Ground-state energy in 11 dimensions of jellium with the inverse-cube repulsion 1/r³

Identical classical particles lie in 11 dimensions at mean density 1, with the pair energy v(r) = 1/r³. A uniform neutralizing background removes the k = 0 Fourier component. Bound e₀, the infimum of the energy per particle e over all periodic configurations, with any cell and any number of particles in it.

Bounds are rounded outwards (lower ones down, upper ones up). Gaps come from the printed bounds.

The potential is a mixture of Gaussians, v = ∫ exp(−τr²) dμ with dμ = τ^(1/2) dτ/Γ(3/2). Each is positive and has a positive transform, so it contributes at least the larger of 0 and [(π/τ)^(11/2) − 1]/2, before the background is subtracted. So split v at τ = π into the narrow part s = Γ(3/2, πr²)/(Γ(3/2) r³) and the wide part w, with ŵ(k) = ∫₀^π (π/τ)^(11/2) exp(−π²k²/τ) dμ. Poisson summation gives
e = b + ½ Σ n s(r) + ½ Σ m ŵ(k),
where n is the mean number of partners at distance r, m ≥ 0 is the Bragg intensity at |k| > 0 (1 for each reciprocal vector of a lattice), and transforms use exp(−2πik·x). Both sums are nonnegative, as in Onsager's argument, so e₀ ≥ b = [−ŝ(0) − w(0)]/2 ≈ (−1.5708 − 4.18879)/2, which rounds down to −2.87980.

The lowest six of 10 crystals, with both sums taken over all shells and their tails bounded:
crystal | first two r (n) | ½ Σ n s | first two k (m) | ½ Σ m ŵ | e, at most
A₁₁⁺³ | 1.396 (132), 1.612 (990) | 0.2809 | 1.433 (132), 1.52 (440) | 0.4046 | −2.1942
A₁₁⁺⁴ | 1.433 (132), 1.52 (440) | 0.27628 | 1.396 (132), 1.612 (990) | 0.41615 | −2.1873
D₁₁⁺ | 1.414 (220), 1.658 (1024) | 0.2959 | 1.414 (220), 1.658 (1024) | 0.4413 | −2.1425
A₁₁⁺² | 1.345 (132), 1.648 (924) | 0.34992 | 1.357 (132), 1.487 (132) | 0.53223 | −1.9976
A₁₁⁺⁶ | 1.357 (132), 1.487 (132) | 0.34570 | 1.345 (132), 1.648 (924) | 0.54325 | −1.9908
D₁₁* | 1.065 (22), 1.506 (220) | 0.7502 | 1.328 (220), 1.878 (5302) | 0.9003 | −1.2293

The sums can't both be small. For any radial Schwartz function g, Σ n g(r) − Σ m ĝ(k) = ĝ(0) − g(0), so g ≤ s and ĝ ≥ −ŵ give Cohn and Kumar's bound e₀ ≥ b + [ĝ(0) − g(0)]/2. One shell, the same in r and k, satisfies this identity for every cubic in x = πr² times e⁻ˣ if 8x² − 90x + 195 = 0 and n = m = eˣ/((4/11)x − 1). The larger root is x = 8.320, so r = 1.6274 and n = 2028. A cubic can thus gain at most (2028/2)(0.0001943 + 0.0002680), which rounds up to 0.469. With x = πr² and y = πk², the transform takes x, x², x³ times e⁻ˣ to 5.5 − y, 35.75 − 13y + y², 268.125 − 146.25y + 22.5y² − y³ times e⁻ʸ. So
g = (−0.679 − 0.0425x + 0.0887x² − 0.0075x³) e⁻ˣ has
ĝ = (0.2473375 − 0.013725y − 0.08005y² + 0.0075y³) e⁻ʸ.
Interval arithmetic proves both inequalities for this pair, which gains 0.46316875: e₀ ≥ −2.42.

Optimized polynomials, verified in the same way. Gaps are relative to the correlation energy, 2.194, by which the upper bound undercuts the 0 of uncorrelated particles. The shells (uncertified) are the first with a weight over 0.001 in the relaxed optimum, the cheapest n, m ≥ 0 that obey Poisson's formula to that degree. No configuration need have them.
degree | r (n) | k (m) | lower bound | gap | seconds
3 | 1.627 (2028) | 1.627 (2028) | −2.412 | 9.9% | 0.08
7 | 1.567 (1186), 2.191 (3.42×10⁴) | 1.567 (1186), 2.191 (3.42×10⁴) | −2.322 | 5.8% | 0.1
11 | 1.552 (1038), 2.12 (2.03×10⁴) | 1.552 (1038), 2.12 (2.03×10⁴) | −2.301 | 4.9% | 0.1
19 | 1.547 (991), 2.093 (1.65×10⁴) | 1.547 (991), 2.093 (1.65×10⁴) | −2.2936 | 4.5% | 0.2
31 | 1.547 (986), 2.089 (1.60×10⁴) | 1.547 (986), 2.089 (1.60×10⁴) | −2.2931 | 4.5% | 0.2
So −2.2931 ≤ e₀ ≤ −2.1942.

On the A₁₁⁺³ crystal, the slack n (s − g)/2 or m (ŵ + ĝ)/2 of the last g is shared as 42.6% at r = 1.396, 8.4% at r = 1.612, 3.6% at r = 1.974, 22.7% at k = 1.433, 1.9% at k = 1.52, 16.5% at k = 1.755 and 4.3% farther out.